Glauber dynamics of the hard-core gas on the honeycomb bilayer

Every site of the honeycomb bilayer (each site has 3 in-plane bonds and 1 interlayer bond) has a particle (●) or none (○). A configuration's weight has a factor 0 per bond with both ends occupied and 2/3 per particle. At rate 1 each site is redrawn given the rest. Bound the generator's least nonzero decay rate Δ, for all large periodic systems whose sides are multiples of 6 cells.

All bounds and ranges are rounded outwards (lower limits down, upper ones up). The percentage width comes from the printed bounds.

Dobrushin's bound. A one-site difference between two coupled copies heals at rate 1. It spreads to a neighbour no faster than its influence, the total variation by which it changes that neighbour's law. So Δ ≥ 1 − Σ influence. Throughout, outside neighbours are treated as independent, even if shared or adjacent, which only adds cases. A site's law, as one neighbour (the partner) changes, with one row for each value of its odds:
other neighbours | odds ●:○ without the partner | P(●) if the partner is ●, ○ | influence
in-plane bond:
in-plane ●●, interlayer ● | 0:1 | 0, 0 | 0
in-plane ○○, interlayer ○ | 2:3 | 0, 2/5 | 2/5
interlayer bond:
in-plane ●●● | 0:1 | 0, 0 | 0
in-plane ○○○ | 2:3 | 0, 2/5 | 2/5
Here 1 − (3·2/5 + 1·2/5) is −3/5, so it fails.

Pairs. Minus the generator is a sum H of projectors hₓ = 1 − (conditional average over site x), which commute unless adjacent, so H² ≥ H + Σ{h,h′} over bonds. Also {h,h′} ≥ −c(h + h′), with c the two sites' maximal correlation given the rest. The largest distinct values:
bond | their odds without each other | joint weights | c²
in-plane | 2:3, 2:3 | [[0,2], [2,3]] | 4²/(2·5·2·5) = 4/25
interlayer | 2:3, 2:3 | [[0,2], [2,3]] | 4²/(2·5·2·5) = 4/25
So the largest c on each bond equals the largest influence, and this gains nothing on Dobrushin.

Clusters. A semidefinite program shares the products in H² among the bonds and the connected sets of k sites, so that each set's Σb{h,h′} + Σah is ≥ 0 for every boundary. Then Δ ≥ 1 − Σa, summed over the sets that contain a site.
k | shapes | boundary cases | Δ ≥ (each a constant) | Δ ≥ (each a depends on the neighbours) | unknowns in the latter | seconds
2 | 2 | 4 | fails (≈ −0.60) | fails (≈ −0.60) | 2 | 0.01
3 | 2 | 16 | fails (≈ −0.27) | fails (≈ −0.27) | 12 | 0.03
4 | 6 | 61 | fails (≈ −0.040) | fails (≈ −0.040) | 39 | 0.1
5 | 10 | 243 | 0.0774 | 0.0774 | 120 | 0.7
Without the positive products of non-neighbours, k = 5 gives none.

Upper bound. Δ ≤ ⟨H²⟩/⟨H⟩ for any test function. Take Σεₓuₓ, with u = 1, 0 on ●, ○ and ε alternating in sign. With dₓ = hₓuₓ, the ratio is 1 + 2Σ_bonds Re(ε*ε′)⟨dd′⟩/Σ_sites |ε|²⟨d²⟩. Each average lies between its extremes over all boundary conditions of a surrounding patch:
patch | ⟨d²⟩ | ⟨dd′⟩ in-plane | ⟨dd′⟩ interlayer | Δ ≤
8 sites (0.02 s) | 0.047 to 0.221 | 0.0066 to 0.0686 | 0.0084 to 0.0686 | 0.873
10 sites (0.02 s) | 0.047 to 0.202 | 0.0066 to 0.0586 | 0.0084 to 0.0686 | 0.861
14 sites (0.04 s) | 0.047 to 0.165 | 0.0066 to 0.0457 | 0.0084 to 0.0462 | 0.830
20 sites (0.7 s) | 0.067 to 0.165 | 0.0066 to 0.0302 | 0.0084 to 0.0202 | 0.830
Per cell, the last is 1 + (−12·0.0066 − 4·0.0084)/(4·0.165). So 0.0774 ≤ Δ ≤ 0.830, a width of 91% of the upper bound.